Is there a complete gap above band 2 of a rectangular lattice with plane group p2gg?

An atom in the infinite continuum has H = −∇² + V with

V = −5 cos x cos y + 4 sin 2x sin y.

The coordinates are the phases bᵢ·r of the cell's reciprocal basis, so ∇² = ∂x² + 0.5∂y², with energies in units of ħ²b₁²/2m. Reciprocal vectors G = (h, j) have integer entries, and |G|² = h² + 0.5j². Bound Δ = min E₃(k) − max E₂(k), over the whole Brillouin zone of the primitive cell.

Bounds are rounded outwards (lower ones down, upper ones up), and squared distances are rounded up. Percentages and bounds on Δ come from the printed numbers, unless marked “before rounding” or “by slope”.

Term by term V ≥ −(5×1 + 4×1) = −9, and subdividing the cell proves V ≥ v = −5.57. Treated as separate oscillators (uncertified), the wells give no gap above band 2, to the digits shown.

well at (in units of π) | per primitive cell | V | curvatures κ | quanta √(2κ) | lowest level
(0.81, 0.77) | 4 | −5.56 | 1.98, 13.7 | 1.99, 5.23 | −1.95

Symmetry and time reversal leave 1/4 of the zone, a quadrilateral with corners Γ = (0, 0), Y = (0, 1/2), X = (1/2, 0) and S = (1/2, 1/2), where |k|² ≤ 3/8. Plane waves up to a cutoff give upper bounds. On the rest H(k) ≥ d(G) = (|G| − |k|max)² − 5.57. If every d exceeds −1.7, subtracting Σ V|G⟩⟨G|V/(d + 1.7) over them (Schur) gives a lower matrix, whose levels below −1.7 are lower bounds at every k. Where a coarse search puts the edges, the two matrices give:

G² up to | waves | least d | E₂ at Γ | E₃ at Γ
2 | 11 | (√3 − 0.612)² − 5.57 ≈ −4.3 | ≤ −2.033, no lower bound | ≤ −0.764, no lower bound
5.5 | 27 | (√6 − 0.612)² − 5.57 ≈ −2.2 | ≤ −2.553, no lower bound | ≤ −1.601, no lower bound
11 | 51 | (√12 − 0.612)² − 5.57 ≈ 2.6 | [−2.837, −2.788] | [−1.901, −1.768]
22 | 101 | (√24 − 0.612)² − 5.57 ≈ 12.8 | [−2.8074, −2.8059] | [−1.8211, −1.8182]
40.5 | 183 | (√41 − 0.612)² − 5.57 ≈ 28.0 | [−2.806728, −2.806721] | [−1.819898, −1.819892]

With 183 waves, the symmetry points and corners show that Δ ≤ −1.819 + 2.807 = 0.988:

k | levels for V = 0 | lower bands, roughly | E₂ | E₃
Γ | 0, 1/2 (×2) | −2.83 | [−2.807, −2.806] | [−1.820, −1.819]
Y | 1/8 (×2), 9/8 (×6) | −2.82 | [−2.820, −2.819] | [−1.799, −1.798]
X | 1/4 (×2), 3/4 (×4) | −2.82 | [−2.820, −2.819] | [−1.799, −1.798]
S | 3/8 (×4) | −2.82 | [−2.820, −2.819] | [−1.800, −1.799]

In between, use that H(k) − |k|² is affine in k. Cut the domain into six cells and freeze the two lowest states of each centre. Their top Ritz value is at least E₂ and convex in k, so the corners prove E₂ ≤ −2.765:

corners | top Ritz value there
Γ, Y, (1/4, 1/4) | −2.765, −2.779, −2.784
Γ, (1/4, 0), (1/4, 1/4) | −2.773, −2.799, −2.791
(1/4, 0), X, (1/4, 1/4) | −2.799, −2.787, −2.790
(1/4, 1/4), Y, (1/4, 1/2) | −2.790, −2.787, −2.808
(1/4, 1/4), (1/4, 1/2), S | −2.793, −2.808, −2.786
(1/4, 1/4), X, S | −2.784, −2.779, −2.779

For E₃, cut the domain afresh, and in each cell add to the lower matrix a large multiple of the projector on the centre's two lowest states. That has rank two, so the least eigenvalue μ is still at most E₃. For any point c, μ − |k − c|² is concave in k, so its least value at the corners bounds the whole cell. With rounded entries this gives E₃ ≥ −1.876:

corners | μ there | c | squared distance to c | least difference
Γ, Y, (1/4, 1/4) | −1.851, −1.835, −1.815 | (0.01, 0.22) | 0.025, 0.040, 0.059 | −1.876
Γ, (1/4, 0), (1/4, 1/4) | −1.830, −1.819, −1.825 | (0.12, 0.12) | 0.022, 0.025, 0.026 | −1.852
(1/4, 0), X, (1/4, 1/4) | −1.819, −1.816, −1.826 | (0.36, 0.14) | 0.022, 0.030, 0.019 | −1.846
(1/4, 1/4), Y, (1/4, 1/2) | −1.825, −1.815, −1.807 | (0.14, 0.36) | 0.019, 0.030, 0.022 | −1.845
(1/4, 1/4), (1/4, 1/2), S | −1.824, −1.807, −1.817 | (0.37, 0.37) | 0.022, 0.023, 0.026 | −1.846
(1/4, 1/4), X, S | −1.815, −1.835, −1.836 | (0.48, 0.25) | 0.053, 0.032, 0.032 | −1.868

Conversely, E₂ ≥ −2.806728 at Γ and E₃ ≤ −1.819892 there too, so Δ ≤ 0.986836. The slack is the distance to that, as a share of its size. Now bisect the worst cell repeatedly, each half keeping its parent's bound if that is better. Here the corner values and distances aren't rounded. For comparison, the last column uses only that √(E + 5.57) has slope at most 1 in k, with at least as many cells.

cells | max E₂ ≤ | min E₃ ≥ | Δ ≥ | slack | time | Δ ≥, by slope
2 + 2 | −2.677 | −1.969 | 0.708 | 28% | 57 ms | −1.540
6 + 6 | −2.765 | −1.875 | 0.890 | 9.8% | 0.2 s | −0.409
24 + 24 | −2.799 | −1.827 | 0.972 | 1.5% | 0.9 s | 0.286
100 + 100 | −2.80655 | −1.81991 | 0.98664 | 0.020% | 3.7 s | 0.642

So 0.98664 ≤ Δ ≤ 0.986836, and the gap is complete. Before rounding, the cutoff's uncertainty in the two levels behind the upper bound makes up 5.3% of this interval. Discarding the cells whose bounds rule them out puts the minimum within 0.023 of Γ, up to symmetry.

The same proof at other depths gives:

V scaled by | max E₂ | min E₃ | Δ
0.25 | [−0.028, −0.027] | [0.326, 0.327] | [0.353, 0.355]
0.5 | [−0.875, −0.874] | [−0.182, −0.181] | [0.692, 0.694]
0.75 | [−1.814, −1.810] | [−0.932, −0.931] | [0.878, 0.883]
1 | [−2.806728, −2.80655] | [−1.81991, −1.819892] | [0.98664, 0.986836]